Stretching zero-point energy of PNO

Consider the 2 bonds of PNO, leaving out all other motion: 1 is N–P (1.516 Å, a = 2.03 Å⁻¹); 2 is N–O (1.185 Å, a = 2.5 Å⁻¹). With Δrᵢ a bond's extension and aᵢ its Morse parameter, let xᵢ = aᵢΔrᵢ ∈ ℝ, pᵢ = −i∂/∂xᵢ and yᵢ = 1 − exp(−xᵢ). Wilson's kinetic matrix and B3LYP/def2-TZVPP force constants, rounded and without couplings under 0.4%, give symmetric matrices g and f. In cm⁻¹, H = p·gp + y·fy, with

p·gp = 7.204p₁² + 14.11p₂² − 12.22p₁p₂,
y·fy = 54600y₁² + 50990y₂² + 10260y₁y₂.

Bound its lowest eigenvalue E. All claims are about this model, not about experiment.

Bounds, including any figure marked "at least" or "at most", are rounded outwards (lower ones down, upper ones up); within lower bounds, ε and d·η/2 are rounded up, and the bonds' energies down, while the full N is shrunk slightly. The percentages below come from the printed numbers.

Uncoupled, each bond would be a Morse oscillator with energy √(gᵢᵢfᵢᵢ) − gᵢᵢ/4, in all 625.366 + 844.688 = 1470.054. Since |2gᵢⱼpᵢpⱼ| ≤ ε(gᵢᵢpᵢ² + gⱼⱼpⱼ²) for ε = |gᵢⱼ|/√(gᵢᵢgⱼⱼ), and likewise for f, paying for the cross terms leaves the shares (0.393, 0.393) of the gᵢᵢ and (0.902, 0.902) of the fᵢᵢ. So E ≥ 372.69 + 503.63 = 876.32, and with one quantum in bond 1 the next level is at least 1617.48.

Completing a square with any vector field F(x) gives p·gp ≥ div F − F·g⁻¹F. Take F = N(y − η) for a matrix N with diagonal d, so that div F = Σdᵢ(1 − yᵢ), and put η = f⁻¹d/2. What remains is a quadratic form, and

E ≥ tr N − d·η/2 whenever f − Nᵀg⁻¹N ⪰ 0.

For N = diag(389.5, 584.2) that matrix has the pivots 21300, 11.7, and E ≥ 973.7 − 2.18. The choice N = √(gf) makes the matrix vanish. Its trace is half the sum of the harmonic frequencies 919.8, 1831.5, which before their rounding is at least 1375.65. It has d = (569.29, 806.36) and η = (0.00451, 0.00745), whose unrounded values give d·η/2 ≤ 4.29. A rounded version that passes the test exactly is N = [569.28, −199.61; −189.89, 806.35], which gives 1371.34.

From above, take the product of exp(−bᵢ(1 − mᵢ)xᵢ + bᵢyᵢ), with b = (87.06, 60.11) and means ⟨y⟩ = m = (0.00501, 0.00781). Its energy is 732.78 (kinetic) + 732.83 (variances) + 4.88 (m·fm). Ritz's method multiplies it by polynomials in y. Each distance below is to the best opposite bound, 1371.6439 or 1371.6461, relative to the anharmonic correction 4.29.

method | bound | distance | time
N diagonal | ≥ 971.52 | 9330% | 20 ms
N full (4 entries) | ≥ 1371.36 | 6.7% | 3 ms
degree 0 (1 function) | ≤ 1470.5 | 2300% | 10 ms
degree 2 (6 functions) | ≤ 1379.8 | 190% | 10 ms
degree 4 (15 functions) | ≤ 1372.45 | 19% | 10 ms
degree 6 (28 functions) | ≤ 1371.735 | 2.1% | 20 ms
degree 8 (45 functions) | ≤ 1371.655 | 0.26% | 20 ms
degree 12 (91 functions) | ≤ 1371.6461 | 0.051% | 20 ms

Temple's inequality, with the variance 0.5262 at degree 12 and the next level's bound 1617.48, gives E ≥ 1371.6439. That beats the full N. So 1371.6439 ≤ E ≤ 1371.6461 for PNO, and the uncoupled value is too high by at least 98.

Relative to the diagonal, bonds 1 and 2 are coupled by −0.606 in g and 0.097 in f, and their y's have correlation −0.375 in the Ritz state. Ignoring it costs at most 410 from below (N diagonal) and at most 99 from above (a product).

Gaps and ratios use the printed bounds unless stated. Intermediate decimals and uncertified values are each rounded from full precision. The final lower bound is from Temple's inequality. The rounded N that is printed proves less.